Ising model on the fcc lattice, with J₁, J₃, W and h

The infinite fcc lattice consists of the integer points (x, y, z) with x + y + z even, with metric R² = x² + y² + z². Each site has a spin σ = ±1, and H = Σ J σᵢσⱼ + Σ W σᵢσⱼσₖ − Σ h σᵢ, counting each pair once, with couplings labelled by symmetry class. W acts on every image of the triangle (0,0,0), (1,1,0), (−1,0,1) (24 per site).

class | R² | example | pairs per site
1 | 2 | (0,0,0) to (1,1,0) | 6
3 | 6 | (0,0,0) to (2,1,1) | 12

Bound the ground-state energy per site, E₀, for (J₁, J₃, W, h) = (12, −4, 1, 114), (−12, 8, 1, 3), (3, 2, 1, 8), (12, 6, 3, 5) and (5, 5, −1, 51).

With spatial averages M = ⟨σ⟩, C = ⟨σᵢσⱼ⟩ and T = ⟨σᵢσⱼσₖ⟩, the energy per site is E = 6J₁C₁ + 12J₃C₃ + 24WT − hM. An inequality that holds in every state of a small cluster can be averaged over all the cluster's symmetry images. That makes it a linear constraint on these moments in any configuration, periodic or not. Below, a, b, c, … are the values on a cluster's sites, in order, and brackets give the classes of their pairs. Each step adds a constraint that the last optimum violates, and minimizes E again. The steps were picked from a wider search, with the final certificate known.

For (12, −4, 1, 114), E = −114M + 72C₁ − 48C₃ + 24T. Term by term, E ≥ −258 at the moments (M, C₁, C₃, T) = (1, −1, 1, −1).
On the pair a (0,0,0), b (1,1,0) [in class 1], L₁ = ⟨(1−a)(1−b)⟩ = 1 − 2M + C₁ ≥ 0. It was −2 at the last optimum; now linear programming gives E ≥ −144 at (0, −1, 1, −1).
On the triangle a (2,0,0), b (1,1,0), c (0,−1,1) [ab in class 1; ac, bc in 3], ⟨(a+b−c)²⟩ = 3 + 2C₁ − 4C₃ ≥ 1, as the sum is odd, so L₂ = 1 + C₁ − 2C₃ ≥ 0. It was −2; now E ≥ −114 at (1, 1, 1, −1).
On (0,0,0), (1,1,0), (−1,0,1) [bc in class 3; abc in T], ⟨(1−a)(1−b)(1+c) + (1−a)(1+b)(1−c)⟩ = 2 − 2M − 2C₃ + 2T, so L₃ = 1 − M − C₃ + T ≥ 0. It was −2; now E ≥ −96 at (0, −1, 0, −1).
On (0,0,0), (1,1,0), (1,0,1) [all pairs in class 1], (a+b+c)² ≥ 1 gives L₄ = 1 + 3C₁ ≥ 0. It was −2; now E ≥ −86 at (1/3, −1/3, 1/3, −1/3).
On the tetrahedron a (0,−1,−1), b (2,0,0), c (1,1,0), d (1,0,1) [bc, bd, cd in 1; ab, ac, ad in 3], ⟨(b+c+d−a−1)²⟩ = 5 − 4M + 6C₁ − 6C₃ ≥ 1, so L₅ = 2 − 2M + 3C₁ − 3C₃ ≥ 0. It was −2/3; now E ≥ −242/3 at (1/3, −1/3, 1/9, −5/9).
On the regular tetrahedron a (0,0,0), b (1,1,0), c (1,0,1), d (0,1,1) [all pairs in class 1], ⟨(a+b+c+d−1)²⟩ = 5 − 8M + 12C₁ ≥ 1, so L₆ = 1 − 2M + 3C₁ ≥ 0. It was −2/3; now E ≥ −77 at (1/2, 0, 1/3, −1/6).
The certificate is E + 77 = (63/2)L₁ + 24L₃ + 8L₅ + (11/2)L₆, in which no term is negative. From above, a search of periodic cells suggests σ = −1 only where 2x + z ≡ 0 mod 4 (4-site cell, D0₂₂ order). Per cell 12 of 24 and 16 of 48 pairs are antiparallel, which matches the optimum, so E₀ = −77.
Relative to the ordering energy (a uniformly random configuration’s energy minus this one’s), 77, the gap went 235%, 87%, 48%, 25%, 12%, 4.8%, 0, and dropping one constraint reopens it to 27% (L₁), 48% (L₃), 5.2% (L₅) or 4.8% (L₆). As C₁ = −(1/2)L₁ + (1/2)L₆, any configuration within ε of E₀ has −(1/63)ε ≤ C₁ ≤ (1/11)ε.

For (−12, 8, 1, 3), E = −3M − 72C₁ + 96C₃ + 24T. With L₁ to L₆, E ≥ −195 at (1, 1, −1, −1).
On (0,0,0), (2,1,1) [in class 3], L₇ = ⟨(1−a)(1−b)⟩ = 1 − 2M + C₃ ≥ 0. It was −2; now E ≥ −192 at (0, 1, −1, −1).
On (0,0,0), (1,1,0), (−1,0,1) [ab, ac in 1; bc in 3], (b+c−a)² ≥ 1 gives L₈ = 1 − 2C₁ + C₃ ≥ 0. It was −2; now E ≥ −120 at (0, 0, −1, −1).
On (1,2,−1), (0,0,0), (2,1,1) [all pairs in class 3], (a+b+c)² ≥ 1 gives L₉ = 1 + 3C₃ ≥ 0. It was −2; now E ≥ −81 at (1/3, 1/3, −1/3, −1).
On (0,0,0), (1,1,0), (−1,0,1) [ab, ac in 1; bc in 3; abc in T], L₁₀ = ⟨(1+a)(1−b)(1−c)⟩ = 1 − M − 2C₁ + C₃ + T ≥ 0. It was −4/3; now E ≥ −77 at (−1, 1/3, −1/3, −1).
On the sites of L₇, L₁₁ = ⟨(1+a)(1+b)⟩ = 1 + 2M + C₃ ≥ 0. It was −4/3; now E ≥ −63 at (−1/3, 1/3, −1/3, −1/3).
On the centred triangle a (0,1,−1), b (−1,−1,0), c (0,0,0), d (1,0,1) [ab, ad, bd in class 3; abc, acd, bcd in T], ⟨(1−a)(1−b)(1+c)(1−d) + (1+a)(1+b)(1+c)(1+d)⟩ = 2 + 2M + 6C₃ + 6T, so L₁₂ = 1 + M + 3C₃ + 3T ≥ 0. It was −4/3; now E ≥ −56 at (0, 1/3, −1/3, 0).
The certificate is E + 56 = (111/4)L₈ + (59/4)L₉ + (33/4)L₁₀ + (21/4)L₁₂. Take σ = −1 only where z ≡ 0, 1 mod 4 (4-site cell). Per cell 8 of 24 and 32 of 48 pairs are antiparallel, which matches the optimum, so E₀ = −56.
Relative to the ordering energy, 56, the gap went 248%, 243%, 114%, 45%, 38%, 13%, 0, and dropping one constraint reopens it to 41% (L₈), 43% (L₉), 6.5% (L₁₀) or 13% (L₁₂). For general couplings the multipliers are (−12J₁ − 24W − 3h)/4 on L₈, (4J₁ + 16J₃ − 24W + h)/4 on L₉, (24W + 3h)/4 on L₁₀ and (24W − h)/4 on L₁₂. Varying h alone, the proof holds for −8 ≤ h ≤ 24.

For (3, 2, 1, 8), E = −8M + 18C₁ + 24C₃ + 24T. With L₁ to L₁₂, E ≥ −16 at (1/2, 0, 0, −1/2).
The certificate is E + 16 = (3/4)L₃ + 6L₆ + (3/2)L₇ + (31/4)L₁₂. Take σ = −1 only at (0,0,0), with periods (2,0,0), (0,2,0), (0,0,2) (4-site cell, L1₂ order). Per cell 12 of 24 and 24 of 48 pairs are antiparallel, which matches the optimum, so E₀ = −16.
Relative to the ordering energy, 16, dropping one constraint reopens the gap to 21% (L₆) or 138% (L₁₂). Dropping just L₃ or L₇ costs nothing. The simpler choice of σ = −1 only where y ≡ 0 mod 2 (2-site cell, L1₀ order) has moments (0, −1/3, −1/3, 0), so the certificate's nonzero terms are L₃ = 4/3 and L₇ = 2/3, and it lies (3/4)·(4/3) + (3/2)·(2/3) = 2 above the lower bound.

For (12, 6, 3, 5), E = −5M + 72C₁ + 72C₃ + 72T. With L₁ to L₁₂, E ≥ −48 at (0, −1/3, −1/3, 0).
The certificate is E + 48 = (19/2)L₄ + (29/2)L₆ + 24L₁₂. Take σ = −1 only where y ≡ 0 mod 2 (2-site cell, L1₀ order). Per cell 8 of 12 and 16 of 24 pairs are antiparallel, which matches the optimum, so E₀ = −48.
Relative to the ordering energy, 48, dropping one constraint reopens the gap to 23% (L₄), 20% (L₆) or 150% (L₁₂). For general couplings the multipliers are (4J₁ − 8W − h)/2 on L₄, (8W + h)/2 on L₆, 4J₃ − 8W on L₉ and 8W on L₁₂. Varying h alone, the proof holds for −24 ≤ h ≤ 24. Above 24 the structure is beaten by σ = −1 only at (0,0,0), with periods (2,0,0), (0,2,0), (0,0,2) (4-site cell, L1₂ order), with moments (1/2, 0, 0, −1/2).

For (5, 5, −1, 51), E = −51M + 30C₁ + 60C₃ − 24T. With L₁ to L₁₂, E ≥ −193/3 at (1/3, −1/9, −1/3, 1).
On the sites of L₁₀, L₁₃ = ⟨(1−a)(1−b)(1−c)⟩ = 1 − 3M + 2C₁ + C₃ − T ≥ 0. It was −14/9; now E ≥ −119/3 at (1/9, 1/3, −1/3, 1).
On the sites of L₁₀, L₁₄ = ⟨(1−a)(1+b)(1+c)⟩ = 1 + M − 2C₁ + C₃ − T ≥ 0. It was −8/9; now E ≥ −37 at (−1/3, −1/3, −1/3, 1).
On the sites of L₅, ⟨(a+b+c+d+1)²⟩ = 5 + 8M + 6C₁ + 6C₃ ≥ 1, so L₁₅ = 2 + 4M + 3C₁ + 3C₃ ≥ 0. It was −4/3; now E ≥ −255/7 at (−1/7, −1/7, −1/3, 17/21).
On the sites of L₁₂, ⟨(1−a)(1−b)(1−c)(1−d) + (1+a)(1+b)(1−c)(1+d)⟩ = 2 − 2M + 6C₃ − 6T, so L₁₆ = 1 − M + 3C₃ − 3T ≥ 0. It was −16/7; now E ≥ −31 at (1/3, 1/9, −1/3, −1/9).
The certificate is E + 31 = (23/2)L₉ + (3/4)L₁₀ + (63/4)L₁₃ + 3L₁₆. Take σ = −1 only where z ≡ 0 mod 3 (3-site cell). Per cell 8 of 18 and 24 of 36 pairs are antiparallel, which matches the optimum, so E₀ = −31.
Relative to the ordering energy, 31, the gap went 108%, 28%, 19%, 18%, 0, and dropping one constraint reopens it to 22% (L₁₃) or 18% (L₁₆). Dropping just L₉ or L₁₀ costs nothing. The simpler choice of σ = −1 only where y ≡ 0 mod 2 (2-site cell, L1₀ order) has moments (0, −1/3, −1/3, 0), so the certificate's nonzero term is L₁₀ = 4/3, and it lies (3/4)·(4/3) = 1 above the lower bound.

The searches whose results were kept took 3 s.